Partition function of an Ising ferromagnet on a 3×5 square grid

Spins σ = ±1 on sites a to o have H = −ΣJσσ′ over 22 bonds.
J = 1: ab, af, bc, bg, cd, ch, de, di, ej, fg, fk, gh, gl, hi, hm, ij, in, jo, kl, lm, mn, no
Bound ln Z at kT = 2.

Bounds are rounded outwards (lower ones down, upper ones up), and the gaps between them come from the printed numbers.

As a trial state, keep only the tree af, bg, ch, di, ej, fg, fk, gh, gl, hi, hm, ij, in, no. Correlations multiply along it, with t = tanh(1/2) = 0.4621, so the other bonds' J⟨σσ⟩ are: ab via fg, t³; bc via gh, t³; cd via hi, t³; de via ij, t³; jo via in, t³; kl via fg, t³; lm via gh, t³; mn via hi, t³. Gibbs–Bogoliubov adds (8t³)/T to 15 ln 2 + 14 ln cosh(1/2), so ln Z ≥ 12.473. Retuning the tree's correlations gives 12.960, with hm moving most, to 0.82.

If a random tree contains each bond with probability ρ, then H is the mean of tree models with couplings J/ρ, and convexity bounds ln Z from above. With the two trees
ab, af, bg, ch, di, ej, fk, gh, hm, ij, jo, kl, mn, no
af, bc, bg, cd, ch, de, ej, fg, gl, hi, in, kl, lm, no
equally likely, ln Z ≤ 15 ln 2 + 8 ln cosh(1) + 6 ln cosh(1/2) ≤ 14.589. Over all 30,305 spanning trees, ρ is the effective resistance: 177/319 on ch, hm; 311/551 on gh, hi; about 0.57 on bg, di, gl, in; 321/551 on fg, ij; about 0.67 on bc, cd, lm, mn; about 0.70 on ab, af, de, ej, fk, jo, kl, no. The unrounded values give 14.362.

Any n sites can hold Σρ ≤ n − 1, and within that limit the best ρ evens out |J|/ρ. The densest part is the whole graph, with Σ|J| = 22 for 14 tree bonds. So ln Z ≤ 15 ln 2 + 14 ln cosh(11/14) ≤ 14.336, whatever the signs.

Splitting Z by the relative signs of some spins merges them into one, which feels the sum of their fields. Each line bounds one branch's ln Z with its own best ρ, after any constant ΣJσσ′/T among the merged spins.
b = h: field a + 2c + 2g + i + m; 14 ln 2 + 2 ln cosh(1) + 11 ln cosh(9/11) ≤ 13.904
b = −h: field a − i − m; 14 ln 2 + 7 ln cosh(5/7) + 5 ln cosh(7/10) + ln cosh(1/2) ≤ 12.613
b = h = n: field a + 2c + 2g + 2i + 2m + o; 13 ln 2 + 6 ln cosh(1) + 6 ln cosh(5/6) ≤ 13.4928
b = h = −n: field a + 2c + 2g − o; 13 ln 2 + 2 ln cosh(1) + 4 ln cosh(3/4) + 5 ln cosh(7/10) + ln cosh(1/2) ≤ 12.1681
b = −h = n: field a + o; 13 ln 2 + 6 ln cosh(2/3) + 6 ln cosh(1/2) ≤ 10.9765
b = −h = −n: field a − 2i − 2m − o; 13 ln 2 + 2 ln cosh(1) + 4 ln cosh(3/4) + 5 ln cosh(7/10) + ln cosh(1/2) ≤ 12.1681
b = h = n = f: field 2a + 2c + 3g + 2i + k + 2m + o; 12 ln 2 + ln cosh(3/2) + 7 ln cosh(1) + 3 ln cosh(5/6) ≤ 13.1493
b = h = n = −f: field 2c + g + 2i − k + 2m + o; 12 ln 2 + 4 ln cosh(1) + 6 ln cosh(5/6) ≤ 11.9321
b = h = −n = f: field 2a + 2c + 3g + k − o; 12 ln 2 + ln cosh(3/2) + 2 ln cosh(1) + 2 ln cosh(3/4) + 5 ln cosh(7/10) + ln cosh(1/2) ≤ 11.8138
b = h = −n = −f: field 2c + g − k − o; 12 ln 2 + ln cosh(1) + 5 ln cosh(7/10) + 3 ln cosh(2/3) + ln cosh(1/2) ≤ 10.6305
b = −h = n = f: field 2a + g + k + o; 12 ln 2 + ln cosh(1) + 6 ln cosh(2/3) + 4 ln cosh(1/2) ≤ 10.4769
b = −h = n = −f: field −g − k + o; 12 ln 2 + 6 ln cosh(2/3) + 4 ln cosh(1/2) ≤ 10.0432
b = −h = −n = f: field 2a + g − 2i + k − 2m − o; 12 ln 2 + 3 ln cosh(1) + 3 ln cosh(5/6) + 4 ln cosh(3/4) + ln cosh(1/2) ≤ 11.7119
b = −h = −n = −f: field −g − 2i − k − 2m − o; 12 ln 2 + 2 ln cosh(1) + 3 ln cosh(5/6) + 4 ln cosh(3/4) + ln cosh(1/2) ≤ 11.2781
The table sums Z over these branches and those of further splits, giving each its own retuned tree for the lower bound. The spins are picked greedily for the upper bound, in an untimed search. Gaps are relative to ln Z − 15 ln 2, which by enumeration is 3.096.
spins merged | ln Z ≥ | ln Z ≤ | gap | time
bh | 13.026 | 14.147 | 36% | 0.1 s
bhn | 13.174 | 13.971 | 26% | 0.2 s
bhnf | 13.254 | 13.913 | 21% | 0.4 s
bhnfl | 13.333 | 13.732 | 13% | 0.6 s
bhnflj | 13.414 | 13.676 | 8.5% | 1 s
bhnfljd | 13.492 | 13.493 | 0.032% | 0.3 s

Of eight rings of 4 bonds, none is frustrated. Enumeration gives the levels −22 (×2), −18 (×8), −16 (×40), −14 (×74), … and ln Z = 13.493. Bethe's choice ρ = 1 gives 13.040, which the bounds already show to be too low. At other temperatures, without branching, ln Z is bounded as follows.
T | tree ≥ | exact | reweighted ≤
8 | 10.50 | 10.57 | 10.67
4 | 10.86 | 11.11 | 11.46
1 | 22.79 | 22.83 | 23.29
1/2 | 44.69 | 44.69 | 44.72